Lowest level of a nonomino with free and hard walls

· · A · ·
· · B C D
E F G H ·
· I · · ·

In the union of these 9 unit squares, a particle has the energy ∫|∇ψ|² + ∮αψ², so that ∂ψ/∂n + αψ = 0 on the boundary. Here α = ∞ (hard, ψ = 0) along the bottom of E and the top of CD; and α = 0 (free, or Neumann) on every other wall. Bound the lowest eigenvalue λ, in the continuum. How does λ respond to a change of one wall?

Bounds are rounded outwards (lower ones down, upper ones up). Gaps come from the printed bounds.

Along a straight run of squares, the energy per unit probability is at least the lowest level of an interval with the same length and end coefficients.

direction | runs | length | α at the ends | level ≥
along x | A, I | 1 | 0, 0 | 0
along x | BCD | 3 | 0, 0 | 0
along x | EFGH | 4 | 0, 0 | 0
along y | ABG | 3 | 0, 0 | 0
along y | CH | 2 | 0, ∞ | 0.616
along y | D, E | 1 | 0, ∞ | 2.467
along y | FI | 2 | 0, 0 | 0

No square's two runs are cheaper than A's, so slicing gives only λ ≥ 0.

From above, try a piecewise bilinear ψ with these corner values:

 ·  ·  6  8  ·  ·
 ·  ·  9  0  0  0
 2  5 10 11  8  3
 0  0 10 14 15  ·
 ·  9  7  ·  ·  ·

Summed over A to I, ∫|∇ψ|² = (232 + 412 + 564 + 244 + 96 + 400 + 60 + 172 + 294)/6 = 1237/3 and ∫ψ² = (1276 + 2206 + 1092 + 388 + 156 + 1600 + 4584 + 5266 + 1632)/36 = 4550/9. So λ ≤ 3711/4550 ≤ 0.8157.

Hersch's method gives each shared edge its own number p, and adds p∫ψ² over that edge to the energy on one side and −p∫ψ² on the other, which changes nothing in total. Each square then separates into intervals with these Robin coefficients at their ends (α at walls), and λ is at least the lowest square's level. The table gives each interval's two coefficients and its ground state, with rounded constants and coordinates measured within the square, and adds up the exact levels, each rounded down.

square | x ends: ground state | y ends: ground state | level ≥
A | (0, 0): 1 | (0.3, 0): cos(0.522(1−y)) | 0.272
B | (0, 1): cos(0.860x) | (−0.1, −0.3): cosh(0.652y − 0.15) | 0.740 − 0.426 = 0.314
C | (−1, 1.3): sinh(0.956(1−x) + 0.94) | (−0.5, ∞): sin(1.17(1−y)) | −0.914 + 1.358 = 0.444
D | (−1.3, 0): cosh(1.45(1−x)) | (0, ∞): cos(πy/2) | −2.106 + 2.467 = 0.361
E | (0, −1.3): cosh(1.45x) | (∞, 0): sin(πy/2) | −2.106 + 2.467 = 0.361
F | (1.3, −0.1): cos(0.868x − 0.98) | (−0.3, 0): cosh(0.577(1−y)) | 0.752 − 0.333 = 0.419
G | (0.1, 0.1): cos(0.444x − 0.22) | (0, 0.1): cos(0.311y) | 0.196 + 0.096 = 0.292
H | (−0.1, 0): cosh(0.322(1−x)) | (0, 0.5): cos(0.653y) | −0.104 + 0.426 = 0.322
I | (0, 0): 1 | (0, 0.3): cos(0.522y) | 0.272

Hence λ ≥ 0.272, set by A and I. Subdividing tightens this. Each row below uses the optimal p on its grid for the lower bound, and Rayleigh–Ritz with piecewise biquadratic functions for the upper one. Graded parts grow as 1:3:5:… from both ends.

parts per side | numbers p | functions | lower | upper | gap/upper | time
1 | 9 | 47 | 0.312 | 0.621 | 50% | 5 ms
2 equal | 54 | 167 | 0.375 | 0.578 | 35% | 10 ms
4 graded | 252 | 623 | 0.441 | 0.535 | 18% | 20 ms
8 graded | 1080 | 2399 | 0.478 | 0.519 | 7.9% | 80 ms
16 graded | 4464 | 9407 | 0.495 | 0.512 | 3.3% | 0.4 s

With a single wall changed, the same two methods give these enclosures of λ, for seven of the 14 walls.

wall | α | lower | upper
bottom of E | ∞ → 0 | 0.1449 | 0.1472
top of CD | ∞ → 0 | 0.0794 | 0.0814
bottom of D | 0 → ∞ | 0.529 | 0.561
left of E | 0 → ∞ | 0.500 | 0.525
top of EF | 0 → ∞ | 0.706 | 0.747
right of D | 0 → ∞ | 0.495 | 0.520
right of H | 0 → ∞ | 0.623 | 0.656